Nine spin-polarized electrons on Haldane's sphere at 2l = 17 with Coulomb repulsion in the n = 1 level

N = 9 spin-polarized electrons share the 18 orbitals of one Landau level on a sphere, a finite shell with l = 17/2. That is one flux quantum above the value 2l = (7/3) N − 5 of Jain's ν = 3/7 state. With n_m the number of pairs of angular momentum 2l − m (m odd), and Haldane's pseudopotentials V_m as coefficients,
H = 0.4861 n₁ + 0.3859 n₃ + 0.293 n₅ + 0.2527 n₇ + 0.2298 n₉ + 0.2156 n₁₁ + 0.2067 n₁₃ + 0.2016 n₁₅ + 0.1995 n₁₇.
These are the rounded values for 1/r (in units of e²/εℓ) in the n = 1 Landau level, with r the chord in magnetic lengths ℓ and radius √(15/2). There is no neutralizing background. Bound the ground-state energy E.

Bounds are rounded outwards (lower ones down, upper ones up), and the certificate's constant down. Gaps come from the printed numbers.

The 9 numbers n_m ≥ 0 sum to 36. Spread evenly over the pair states they give 11.680, the mean energy of all 48,620 states. The occupations 110000001111111000 of the L_z orbitals give E ≤ 11.223. An unrestricted determinant (0.2 s) gives E ≤ 11.202. The best vector in 1,667 occupation states (0.2 s) gives E ≤ 11.081. Gaps to the best upper bound are given as shares of the 0.599 gained below that mean.

Minimizing ⟨H⟩ over mean n_m, under conditions that every state obeys, bounds E from below. The rank-k density multipole has the square G_k = 9 + 2 Σ R_k(m) n_m ≥ 0, where the 6j symbol in R_k(m) = 18(−1)^m{17/2 17/2 17−m; 17/2 17/2 k} makes it a polynomial in x = (17 − m)(18 − m)/161.5 − 1: R₁ = x, R₂ = (969 x² + 6 x − 323)/640.
With G₁ alone, the minimum 10.084 has n₅ ≈ 24.51 and n₇ ≈ 11.49, where R₁ ≈ −0.034, −0.319 and G₁ = 0. Dually, with rounded multipliers, every V_m ≥ 0.2978 + 0.1415 R₁, and Σ R_k n_m ≥ −4.5, so E ≥ 36·0.2978 − 4.5·0.1415 ≥ 10.084.
With G₁ and G₂ alone, the minimum 10.806 has n₁ ≈ 4.65, n₅ ≈ 24.50 and n₁₇ ≈ 6.85, where R₂ ≈ 0.211, −0.503, 1.000 and G₁ = G₂ = 0. Dually, again with rounded multipliers, every V_m ≥ 0.3338 + 0.2018 R₁ + 0.0675 R₂, so E ≥ 36·0.3338 − 4.5·0.2693 ≥ 10.804.
With G₁, …, G₃ alone, the minimum 10.839 has n₁ ≈ 5.15, n₅ ≈ 22.92, n₁₃ ≈ 4.64 and n₁₅ ≈ 3.30, where R₃ ≈ −0.211, 0.036, −0.358, −0.784 and G₁ = G₂ = G₃ = 0.
With G₁, …, G₆ alone, the minimum 10.879 has n₁ ≈ 4.77, n₃ ≈ 1.71, n₅ ≈ 20.60, n₉ ≈ 0.777, n₁₁ ≈ 3.84 and n₁₇ ≈ 4.30, where R₆ ≈ −0.362, 0.259, −0.335, 0.310, −0.222, 1.000 and G₁ = G₂ = G₃ = G₅ = G₆ = 0.
Each row gives the bound, and the multipole that its minimum violates most, both from unrounded n_m.
conditions | E ≥ | gap | worst multipole | time
G_k, k ≤ 1 | 10.084 | 166% | G₂ = −24 | <1 ms
G_k, k ≤ 2 | 10.806 | 46% | G₁₁ = −21 | <1 ms
G_k, k ≤ 3 | 10.839 | 40% | G₆ = −12 | <1 ms
G_k, k ≤ 4 | 10.839 | 40% | G₆ = −12 | <1 ms
G_k, k ≤ 5 | 10.839 | 40% | G₆ = −12 | 1 ms
G_k, k ≤ 6 | 10.879 | 34% | G₁₁ = −13 | 2 ms
G_k, k ≤ 8 | 10.893 | 31% | G₁₂ = −5.3 | 2 ms
G_k, k ≤ 10 | 10.894 | 31% | G₁₁ = −4.6 | 2 ms
G_k, k ≤ 12 | 10.924 | 26% | all ≥ 0 | 3 ms
Onsager's choice, subtracting the potential's own multipole expansion, gives 10.029 (gap 176%).

A rounded certificate for the full linear program subtracts
0.1022 G₁ + 0.0328 G₂ + 0.007 G₅ + 0.0048 G₆ + 0.001 G₇ + 0.0061 G₁₁ + 0.0045 G₁₂
from H, leaving the constant −1.42560 and pair energies ≥ 0.34295. So E ≥ 36·0.34295 − 1.42560 ≥ 10.920. The best trial state's excess of 0.161 over that sits, by unrounded values, in G₂ (31%), G₅ (17%), G₁₁ (16%), G₆ (12%), G₁₂ (10%) and G₁ (7%), with the other 7% in smaller terms. The unrounded certificate, which isn't printed, proves the stronger 10.924.

For cubic O, O†O + OO† has no three-body part, so it constrains the n_m too. Its positivity for O = a†a†a† (T1: 21 blocks up to 3×3, 40 ms) gives 10.989 (gap 15%). Adding O = a†a†a (T2: 25 blocks up to 9×9, 0.1 s) gives 11.030 (gap 8.5%). In all, 11.030 ≤ E ≤ 11.081, with the lower bound from the run with T2, whose own certificate isn't printed.

The mean n_m at each optimum, and the structure factor from all the unrounded n_m (uncertified):
m | x | spread evenly | linear program | + T1, T2 | best trial
1 | 0.68 | 7.76 | 6.57 | 5.72 | 6.00
3 | 0.30 | 6.82 | 0.30 | 4.23 | 4.64
5 | −0.03 | 5.88 | 15.46 | 9.88 | 8.27
7 | −0.32 | 4.94 | 1.99 | 5.79 | 6.30
9 | −0.55 | 4.00 | 7.22 | 4.09 | 4.59
11 | −0.74 | 3.06 | 1.62 | 2.94 | 3.24
13 | −0.88 | 2.12 | 0.02 | 1.99 | 1.73
15 | −0.96 | 1.18 | 2.82 | 1.12 | 0.98
17 | −1.00 | 0.24 | 0 | 0.23 | 0.26
G_k/9 for k = 1, …, 12, linear program: 0, 0, 1.18, 1.41, 0, 0, 0, 1.75, 1.98, 0.04, 0, 0.
+ T1, T2: 0.00, 0.09, 0.99, 1.06, 0.45, 0.29, 0.66, 0.99, 0.90, 0.58, 0.34, 0.29.
Best trial: 0.01, 0.17, 1.07, 0.82, 0.44, 0.46, 0.63, 0.87, 0.76, 0.63, 0.47, 0.38.

Adding ⟨H⟩ ≤ 11.081 and extremizing each quantity proves that every ground state has 4.36 ≤ ⟨n₁⟩ ≤ 6.95, 2.75 ≤ ⟨n₃⟩ ≤ 7.98, 3.31 ≤ ⟨G₃⟩ ≤ 13.62 and G₁ ≤ 0.525. As L(L + 1) = 80.75 G₁, its angular momentum is L ≤ 11/2, out of a possible 81/2.